A spin glass with local fields on the trellis lattice, repeating every 18 sites

The infinite trellis lattice has sites (0,0), (0,1), repeated with periods (2,0) and (1,2), with metric R² = x² + 3y². Spins σ = ±1 have H = −Σ J σσ′ − Σ η σ, with bonds on the pairs at R² = 3 and those at 4. The couplings have periods (6,0) and (3,6). A cell's sites are a (0,0), b (2,0), c (4,0), d (0,1), e (2,1), f (4,1), g (1,2), h (3,2), i (5,2), j (1,3), k (3,3), l (5,3), m (2,4), n (4,4), o (6,4), p (2,5), q (4,5), r (6,5). Two letters name a bond, which may cross into the next cell. Unless listed, J = 1 and η = 0.

Sample 1: J = −1 on ad, br, de, fh, km, mo, or; η = −1 on d, n, r; η = 1 on o; η = −2 on m; η = 2 on e, p.
Sample 2: J = −1 on cf, de, fh, gj, jk, jo, kl, km, mp, pq; η = −1 on b, f, h; η = 1 on e, m; η = −2 on j, l, p; η = 2 on a, i.
Sample 3: J = −1 on ac, ad, ef, il, jl, jm, km, mp, no; η = 1 on d, r; η = −2 on i; η = 2 on b, q.
Sample 4: J = −1 on cf, cr, eg, il, kn; η = −1 on l; η = 1 on d, n; η = −2 on a, b; η = 2 on g.

Bound each sample's ground-state energy per cell, E₀, over all configurations of the infinite lattice.

Per cell, E = −S + 2W, where S is the sum of the strengths |J| and |η|, and W is that sum over the broken (positive) terms. A loop with a negative product of J, or a path [a…b] with a negative product of J and its two end fields, must break one of these terms. If such loops and paths are weighted so that those through each term add to at most its strength, their total weight is at most W. Those tried here repeat no letter, paths have at most 6 terms, and loops must close in the infinite lattice.

Sample 1 has S = 55. Its shortest candidates have 3 terms ([mp], [no], [pr], bcr, bqr, deg, efh, fhi, jkm, jmo, kmn), and the best weights give W ≥ 8. Breaking br, de, fh, jo, km, mp, no, pr in every cell would pay for these, but gives acfd no break. Allowing up to 4, 5 terms (35, 95 candidates) gives 21/2, 11.
The certificate puts weight 1 on bcr, fhi, jmo, kmn, [mp], [no], [pr], acfd, degi, lnqro, [dghe]. So E₀ ≥ −55 + 2·11 = −33.
Setting σ = −1 only on m, r breaks ad, cr, de, fh, jm, mn, mp, pr, qr, d, n (a single letter is a field), so W = 11 and E₀ = −33. The shortest loops and paths proved 73% of W. A ground state can break terms with spare strength only at zero density, and here these are ab, ap, aq, be, bq, cp, ef, gj, hk, il, jk, jl, kl, pq, e, m.

Sample 2 has S = 60. Its shortest candidates have 3 terms ([ab], [ap], [be], [ef], [eh], [fh], [fi], [hi], [il], [jm], apq, deg, efh, fhi, jlo, jmo, kln, kmn), and the best weights give W ≥ 10. Breaking ap, de, eh, hi, il, jm, jo, kn, b, f in every cell would pay for these, but gives acfd no break. Allowing up to 4, 5 terms (58, 171 candidates) gives 13, 14.
The certificate puts weight 1 on deg, efh, jlo, kmn, [be], [fi], [jm], acfd, morp, [abcp]; 1/2 on apq, [ap], [hi], [il], hilk, [hkl], [aqnl], [lnqp]. So E₀ ≥ −60 + 2·14 = −32.
Setting σ = +1 only on d, e, f, g, h, i, k breaks ad, be, de, fh, il, jo, kn, mp, pq, a, f, h, m, so W = 14 and E₀ = −32. The shortest loops and paths proved 71% of W. Strength is spare on bq, br, cr, di, gh, gi, gj, jk, no, qr, j.

Sample 3 has S = 53. Its shortest candidates have 3 terms ([di], acp, efh, jlo, jmo, kmn, lno), and the best weights give W ≥ 6. Breaking ac, di, ef, jo, km, ln in every cell would pay for these, but gives abed no break. Allowing up to 4, 5, 6, 7 terms (25, 63, 177, 249 candidates) gives 17/2, 19/2, 19/2, 10.
The certificate puts weight 1 on acp, efh, kmn, [di], abed, hilk, [ifcr]; 1/2 on jmo, jlo, lno, morp, norq, jlnqrpm. So E₀ ≥ −53 + 2·10 = −33.
Setting σ = −1 only on d, e, f, g, h, i, j, k breaks ac, be, cf, ef, jo, kl, kn, mp, no, d, so W = 10 and E₀ = −33. The shortest loops and paths proved 60% of W. Strength is spare on aq, bc, bq, br, df, dg, eg, gh, gi, gj, jk, pq, b, q.

Sample 4 has S = 54. Its shortest candidates have 3 terms ([ad], [ln], bcr, cpr, deg, egh, kln, kmn), and the best weights give W ≥ 5. Breaking ad, cr, eg, kn, l in every cell would pay for these, but gives bcfe no break. Allowing up to 4 terms (26 candidates) gives 8.
The certificate puts weight 1 on cpr, egh, kmn, [ad], bcfe, hilk, [aqn], [gjl]. So E₀ ≥ −54 + 2·8 = −38.
Setting σ = +1 only on d, e, f, g, h, i breaks ad, be, cr, eg, gj, hk, kn, n, so W = 8 and E₀ = −38. The shortest loops and paths proved 63% of W.

All this took 0.6 s, with the cell's loops and paths already listed.